Lowest level of a polyomino of 19 squares with hard, free and attractive walls

· A · · · ·
· B C · · ·
D E F G H I
J K L M · ·
N O P Q · ·
· R S · · ·

In the union of these 19 unit squares, a particle has the energy ∫|∇ψ|² + ∮αψ², so that ∂ψ/∂n + αψ = 0 on the boundary. Here α = −0.5 along the left of AB and the top of A; α = 0 (free, or Neumann) along the right of C and the right of MQ; and α = ∞ (hard, ψ = 0) on every other wall. Bound the lowest eigenvalue λ, in the continuum, and decide its sign. Then bound the probabilities of some well-occupied squares.

Bounds, including those on probabilities, are rounded outwards (lower ones down, upper ones up). Gaps and the probabilities' ranges come from the printed numbers.

Along a straight run of squares, the energy per unit probability is at least the lowest level of an interval with the same length and end coefficients.

direction | runs | length | α at the ends | level ≥
along x | A | 1 | −0.5, ∞ | 1.358
along x | BC | 2 | −0.5, 0 | −0.360
along x | DEFGHI | 6 | ∞, ∞ | 0.274
along x | JKLM, NOPQ | 4 | 0, ∞ | 0.154
along x | RS | 2 | ∞, ∞ | 2.467
along y | ABEKOR | 6 | −0.5, ∞ | −0.248
along y | CFLPS | 5 | ∞, ∞ | 0.394
along y | DJN, GMQ | 3 | ∞, ∞ | 1.096
along y | H, I | 1 | ∞, ∞ | 9.869

No square's two runs are cheaper than B's, so slicing gives λ ≥ −0.608.

From above, try a piecewise bilinear ψ with these corner values:

 · 19  0  ·  ·  ·  ·
 · 11  0  0  ·  ·  ·
 0  0  5  0  0  0  0
 0  4  6  5  0  0  0
 0  4  6  5  4  ·  ·
 0  0  3  0  0  ·  ·
 ·  0  0  0  ·  ·  ·

Summed over A to S, ∫|∇ψ|² = (1510 + 364 + 100 + 64 + 120 + 124 + 100 + 0 + 0 + 96 + 24 + 6 + 94 + 64 + 112 + 124 + 124 + 36 + 36)/6 = 1549/3 and ∫ψ² = (2764 + 694 + 100 + 64 + 564 + 634 + 100 + 0 + 0 + 192 + 912 + 1092 + 484 + 64 + 436 + 502 + 244 + 36 + 36)/36 = 4459/18. The integral of ψ² is 391 where α = −0.5. So λ ≤ 825/637 ≤ 1.296.

Hersch's method gives each shared edge its own number p, and adds p∫ψ² over that edge to the energy on one side and −p∫ψ² on the other, which changes nothing in total. Each square then separates into intervals with these Robin coefficients at their ends (α at walls), and λ is at least the lowest square's level. The table gives each interval's two coefficients and its ground state, with rounded constants and coordinates measured within the square, and adds up the exact levels, each rounded down.

square | x ends: ground state | y ends: ground state | level ≥
A | (−0.5, ∞): sin(1.17(1−x)) | (−0.1, −0.5): cosh(0.825y − 0.12) | 1.358 − 0.681 = 0.677
B | (−0.5, 1.1): sin(0.204(1−x) + 0.18) | (0.6, 0.1): cos(0.782y − 0.65) | 0.041 + 0.611 = 0.652
C | (−1.1, 0): cosh(1.28(1−x)) | (0, ∞): cos(πy/2) | −1.647 + 2.467 = 0.820
D | (∞, −1.7): sinh(1.55x) | (0.4, ∞): sin(1.79(1−y)) | −2.418 + 3.206 = 0.788
E | (1.7, 0.2): cos(1.15x − 0.98) | (0.1, −0.6): cosh(0.816y + 0.12) | 1.319 − 0.667 = 0.652
F | (−0.2, 1): cos(0.686x + 0.28) | (0.2, 0): cos(0.433(1−y)) | 0.470 + 0.187 = 0.657
G | (−1, 3): sinh(0.781(1−x) + 0.27) | (−0.5, ∞): sin(1.17(1−y)) | −0.610 + 1.358 = 0.748
H | (−3, 3): exp(−3x) | (∞, ∞): sin(πy) | −9.000 + 9.869 = 0.869
I | (−3, ∞): sinh(2.98(1−x)) | (∞, ∞): sin(πy) | −8.909 + 9.869 = 0.960
J | (∞, −0.7): sin(0.921x) | (0.5, −0.4): sinh(0.311y + 0.73) | 0.847 − 0.097 = 0.750
K | (0.7, −0.2): cos(0.555x − 0.90) | (0.6, −0.1): cos(0.613y − 0.77) | 0.307 + 0.375 = 0.682
L | (0.2, 0.3): cos(0.691x − 0.28) | (0.5, −0.2): cos(0.426y − 0.86) | 0.477 + 0.181 = 0.658
M | (−0.3, 0): cosh(0.577(1−x)) | (0.6, 0.5): cos(1.00y − 0.54) | −0.333 + 1.004 = 0.671
N | (∞, −1.2): sinh(0.790x) | (∞, −0.5): sin(1.17y) | −0.625 + 1.358 = 0.733
O | (1.2, −0.1): cos(0.841x − 0.96) | (1.4, −0.6): sinh(0.178y + 0.13) | 0.707 − 0.032 = 0.675
P | (0.1, 0.4): cos(0.679x − 0.15) | (1.6, −0.5): sin(0.468y + 0.28) | 0.460 + 0.218 = 0.678
Q | (−0.4, 0): cosh(0.678(1−x)) | (∞, −0.6): sin(1.05y) | −0.460 + 1.108 = 0.648
R | (∞, −0.2): sin(1.43x) | (∞, −1.4): sinh(1.14y) | 2.050 − 1.301 = 0.749
S | (0.2, ∞): sin(1.69(1−x)) | (∞, −1.6): sinh(1.43y) | 2.851 − 2.031 = 0.820

Hence λ ≥ 0.648, set by Q. Subdividing tightens this. Each row below uses the optimal p on its grid for the lower bound, and Rayleigh–Ritz with piecewise biquadratic functions for the upper one. The best trial state's kinetic energy is 1.67. Graded parts grow as 1:3:5:… from both ends.

parts per side | numbers p | functions | lower | upper | gap/kinetic energy | time
1 | 26 | 62 | 0.677 | 1.043 | 22% | 9 ms
2 equal | 128 | 278 | 0.778 | 1.001 | 13% | 20 ms
4 graded | 560 | 1166 | 0.864 | 0.962 | 5.9% | 60 ms
8 graded | 2336 | 4766 | 0.906 | 0.947 | 2.5% | 0.3 s
16 graded | 9536 | 19262 | 0.925 | 0.941 | 0.96% | 1.4 s

The attraction is too weak to pull λ below zero, which the printed certificate is the first to prove.

Add a potential ±v where the ground state has probability P. As a trial state it gives λ(±v) ≤ λ ± vP, so with λ ≤ 0.941, Hersch's lower bounds on λ(+v) and λ(−v) confine P.

place | v | λ(+v) ≥ | λ(−v) ≥ | proved range of P | best trial state
A | 0.5 | 0.997 | 0.667 | 11.2% to 54.8% | 30.3%
B | 0.5 | 0.986 | 0.818 | 9.0% to 24.6% | 16.1%
L | 1 | 0.978 | 0.785 | 3.7% to 15.6% | 9.1%
E | 1 | 0.990 | 0.813 | 4.9% to 12.8% | 8.4%